A Peierls distortion of the infinite-U Hubbard model on the chain at n = 1/2

Spin-½ electrons move on an infinite one-dimensional lattice with sites A and B in each cell, and the operators c are projected so that no site is doubly occupied. Each cell's bonds, with the far end's cell offset in brackets, are A–B, B–A(1). Each site has two bonds.

  H = −Σ_bonds t T_ij,

with T_ij = Σ_σ (c†_iσ c_jσ + h.c.) and n_i = n_i↑ + n_i↓. Here t = 1. There are n = 1/2 electrons per site, or 1 per cell, and e is the ground-state energy per site. A static distortion multiplies t by 1 + u on A–B, and by 1 − u on B–A(1), at an elastic cost Ku² per site, with |u| ≤ 1. For which K does the minimum of Φ = e(u) + Ku² provably lie at u ≠ 0, and where?

Bounds on e, Φ and |u| are rounded outwards (lower ones down, upper ones up), and the limits on K down; a tiny safety margin can shift even round values. Gaps come from the printed numbers.

Lower bounds come from Anderson's argument. In a symmetry-averaged state equivalent terms have equal means, so one cell of H − μ Σ n_i has the same mean as any cluster operator h with the same total coefficient for each type of term. That mean is at least the lowest level of h over all particle numbers. All sites are equivalent. At u ≠ 0 only the symmetries that keep the distortion count, so some types split. The coefficients are optimized on the sites A0 B0 A1 B1 A2, and then on A0 B0 A1 B1 A2 B2 A3 B3 A4 B4, there with T_ij and S_i·S_j allowed on further pairs (S_i the spin at i), in 9 s a point. Sites are named by position, so B1 is site B of cell 1. Upper bounds are from matrix-product states of bond dimension up to 56. The gap between the two is given relative to the energy 0.6366 that the undistorted trial state gains over uncorrelated sites, filled at random. These have energy 0.

At u = 0, with sites numbered from 1 as listed, the coefficients on five sites, at μ = 0, round to
  h = −0.67(T_12 + T_45)/2 − 1.33(T_23 + T_34)/2.
With 0, 1, 2, … electrons the lowest levels are about 0.00, −1.00, −1.333, −1.333, −1.00, 0.00. The proved minimum gives e ≥ −1.3334/2 = −0.6667.

At u = 0.5, the coefficients on five sites, at μ = 0, round to
  h = −0.23 T_12 − 1.27 T_34 − 0.27 T_23 − 0.23 T_45.
The levels are about 0.00, −1.32, −1.549, −1.549, −1.32, 0.00. The proved minimum gives e ≥ −1.5486/2 = −0.7743.

The table's other lower bounds, including all those on 10 sites, come from separate certificates that are not shown. Unless stated otherwise, what follows uses the better lower bound in each row.
u | lower bound, 5 sites | lower bound, 10 sites | upper bound | gap
0 | −0.6667 | −0.6473 | −0.6366 | 1.7%
0.1 | −0.6717 | −0.6538 | – | –
0.2 | −0.6862 | −0.6722 | −0.6687 | 0.55%
0.3 | −0.7090 | −0.6995 | −0.6980 | 0.24%
0.4 | −0.7389 | −0.7331 | −0.7325 | 0.094%
0.5 | −0.7743 | −0.7712 | −0.7709 | 0.047%
0.6 | −0.8141 | −0.8126 | −0.8125 | 0.016%
0.8 | −0.9030 | −0.9028 | −0.9027 | 0.016%
1 | −1.0001 | −1.0001 | – | –

The lattice distorts if some trial state has Φ below the lower bound at u = 0:
  u = 0.2: (−0.6473 + 0.6687)/0.2² proves it for K < 0.535
  u = 0.3: (−0.6473 + 0.6980)/0.3² proves it for K < 0.563
  u = 0.4: (−0.6473 + 0.7325)/0.4² proves it for K < 0.532
  u = 0.5: (−0.6473 + 0.7709)/0.5² proves it for K < 0.494
  u = 0.6: (−0.6473 + 0.8125)/0.6² proves it for K < 0.458
  u = 0.8: (−0.6473 + 0.9027)/0.8² proves it for K < 0.399
So u ≠ 0 for every K < 0.563. The bound from five sites would reach K < 0.416. If the trial energy at u = 0 were exact, the limit would be 0.802.

A symmetry reverses u, and e is concave in u since H is linear in it. So between grid points e lies above the chords of the lower bounds. At K = 0.45 the best trial state has Φ ≤ −0.7325 + 0.45 × 0.4² ≤ −0.6605.
range of u | slope of the chord | Φ is at least | verdict
0 to 0.1 | −0.065 | −0.6497 | excluded
0.1 to 0.2 | −0.184 | −0.6542 | excluded
0.2 to 0.3 | −0.273 | −0.6590 | excluded
0.3 to 0.4 | −0.336 | −0.6615 | possible
0.4 to 0.5 | −0.381 | −0.6614 | possible
0.5 to 0.6 | −0.414 | −0.6587 | excluded
0.6 to 0.8 | −0.451 | −0.6506 | excluded
0.8 to 1 | −0.4865 | −0.6148 | excluded
Solving for the crossings, and rounding outwards, leaves 0.32 ≤ |u| ≤ 0.47.

At K = 0.31, u = 0.8 gives Φ ≤ −0.7043, which leaves 0.65 ≤ |u| ≤ 0.81. At K = 0.9, u = 0 gives Φ ≤ −0.6366, which leaves |u| ≤ 0.2. At K = 3, u = 0 gives Φ ≤ −0.6366, which leaves |u| ≤ 0.08.